How much charge puts LiH³⁺'s 3dδ level at −8/9?

An electron in ℝ³ has H = −½Δ − λ(3/r_A + 1/r_B) in atomic units, with A and B fixed 3 apart. 3dδ is the lowest level with axial angular momentum 2. We enclose the coupling λ at which its energy is −8/9.

Bounds are rounded outwards (lower ones down, upper ones up), and the denominator ⟨P·WP⟩ is rounded down. Gaps come from the printed bounds.

Put ξ = (r_A+r_B)/3, η = (r_B−r_A)/3 and ψ = (x+iy)²e^(−2ξ)P(ξ,η), with AB along z. Times 2r_Ar_B, the equation becomes LP = λWP, with W = 12ξ + 6η ≥ 6 and
LP = −(ξ²−1)(P_ξξ − 4P_ξ) − 6ξ(P_ξ − 2P) − (1−η²)(P_ηη − 4P) + 6ηP_η.
L is symmetric for the weight [(ξ²−1)(1−η²)]²e^(−4ξ), under which ξ and η are independent, with ⟨ξ⟩ = 235/124, ⟨ξ²⟩ = 953/248, ⟨ξ³⟩ = 8303/992, ⟨ξ⁴⟩ = 9739/496, ⟨η²⟩ = 1/7, ⟨η⁴⟩ = 1/21, ⟨η⁶⟩ = 5/231, ⟨η⁸⟩ = 5/429 and ⟨η¹⁰⟩ = 1/143.

λ is the lowest eigenvalue of this problem, and Temple's bound needs a floor ρ under the second. The values of 1/λ are the eigenvalues of the attraction relative to −½Δ + 8/9. For one charge Z they are (3/4)Z times 1/3 (once), 1/4, 1/5, …, from hydrogen's levels at m = 2. By Weyl's inequality, the sum's second is at most A's second plus B's first. So 1/λ₂ ≤ (9/4)(1/4) + (3/4)(1/3), and ρ = 16/13 will do. Adding the two top ones already gives λ ≥ 1.

L acts as
L(1) = 4 + 12ξ − 4η²,
L(η) = 10η + 12ξη − 4η³,
L(η²) = −2 + 18η² + 12ξη² − 4η⁴,
L(ξ) = −4 − 2ξ + 16ξ² − 4ξη²,
L(η³) = −6η + 28η³ + 12ξη³ − 4η⁵,
so P = 7 + ξ + 9η + 7η² + 3η³ has LP = 10 + 82ξ + 72η + 16ξ² + 108ξη + 98η² + 80ξη² + 48η³ + 36ξη³ − 28η⁴ − 12η⁵ and WP = 84ξ + 42η + 12ξ² + 114ξη + 54η² + 84ξη² + 42η³ + 36ξη³ + 18η⁴.
Then ⟨P·LP⟩/⟨P·WP⟩ ≈ 3120.09/2844.06, the mean, is between 1.097 and 1.0971, so λ ≤ 1.0971. The residual f = LP − 1.1WP is
10 − 10.4ξ + 25.8η + 2.8ξ² − 17.4ξη + 38.6η² − 12.4ξη² + 1.8η³ − 3.6ξη³ − 47.8η⁴ − 12η⁵.
Averaged over η, f² is about 269.15 − 461.03ξ + 275.96ξ² − 68.160ξ³ + 7.8400ξ⁴, and its exact coefficients give ⟨f²⟩ ≤ 39.4. The variance is at most ⟨f²/W⟩/⟨P·WP⟩, and W ≥ 6 puts that under 39.4/(6×2844.06) ≤ 0.00231. Temple's bound, mean − variance/(ρ − mean), is λ ≥ 1.097 − 0.00231/(16/13 − 1.0971) ≥ 1.079.

Goerisch's device recovers what W ≥ 6 wastes: for any polynomial w, ⟨f²/W⟩ ≤ 2⟨fw⟩ − ⟨Ww²⟩ + ⟨(f−Ww)²⟩/6. From 6.57 at w = 0, the best w of degrees (0,1) in ξ and η gives 3.05 (λ ≥ 1.0889), (1,2) gives 2.05 (λ ≥ 1.0916), (1,4) gives 1.58 (λ ≥ 1.0928), (2,6) gives 1.37 (λ ≥ 1.0933) and (4,8) gives 1.34 (λ ≥ 1.0934).

At w = 0, dropping any term but the 7 from 7 + ξ + 9η + 7η² + 3η³ leaves [0.51, 1.14] without 9η, [0.91, 1.11] without 7η², [1.075, 1.098] without ξ and [1.055, 1.099] without 3η³.

Lehmann's method maximizes Temple's bound over all P of given degrees in ξ and η, still with ρ = 16/13. The small w has the same degrees as P, and the large w, which the gap refers to, one more in ξ and two more in η. Each row raises whichever degree turns out to help more.
degrees | λ ≥ (small w) | λ ≥ (large w) | λ ≤ | gap/λ | time
(0,0) | 0.439 | 0.935 | 1.151 | 20% | 1 ms
(0,1) | 0.976 | 1.061 | 1.107 | 4.2% | 2 ms
(0,2) | 1.064 | 1.086 | 1.098 | 1.1% | 3 ms
(0,3) | 1.0792 | 1.0912 | 1.0970 | 0.53% | 5 ms
(1,3) | 1.09362 | 1.09492 | 1.09566 | 0.068% | 10 ms
(1,4) | 1.09494 | 1.09537 | 1.09561 | 0.022% | 20 ms
(2,4) | 1.095452 | 1.095540 | 1.095587 | 0.0043% | 40 ms
(2,5) | 1.095533 | 1.095566 | 1.095585 | 0.0017% | 60 ms
(3,5) | 1.0955748 | 1.0955802 | 1.0955832 | 0.00027% | 90 ms

By scaling, charges 3 and 1 at the distance 3λ have the energy (−8/9)/λ². By the virial theorem, distance times energy falls as they part, so LiH³⁺ at 3 has 3dδ above (−8/9)/1.09558 ≥ −0.8114.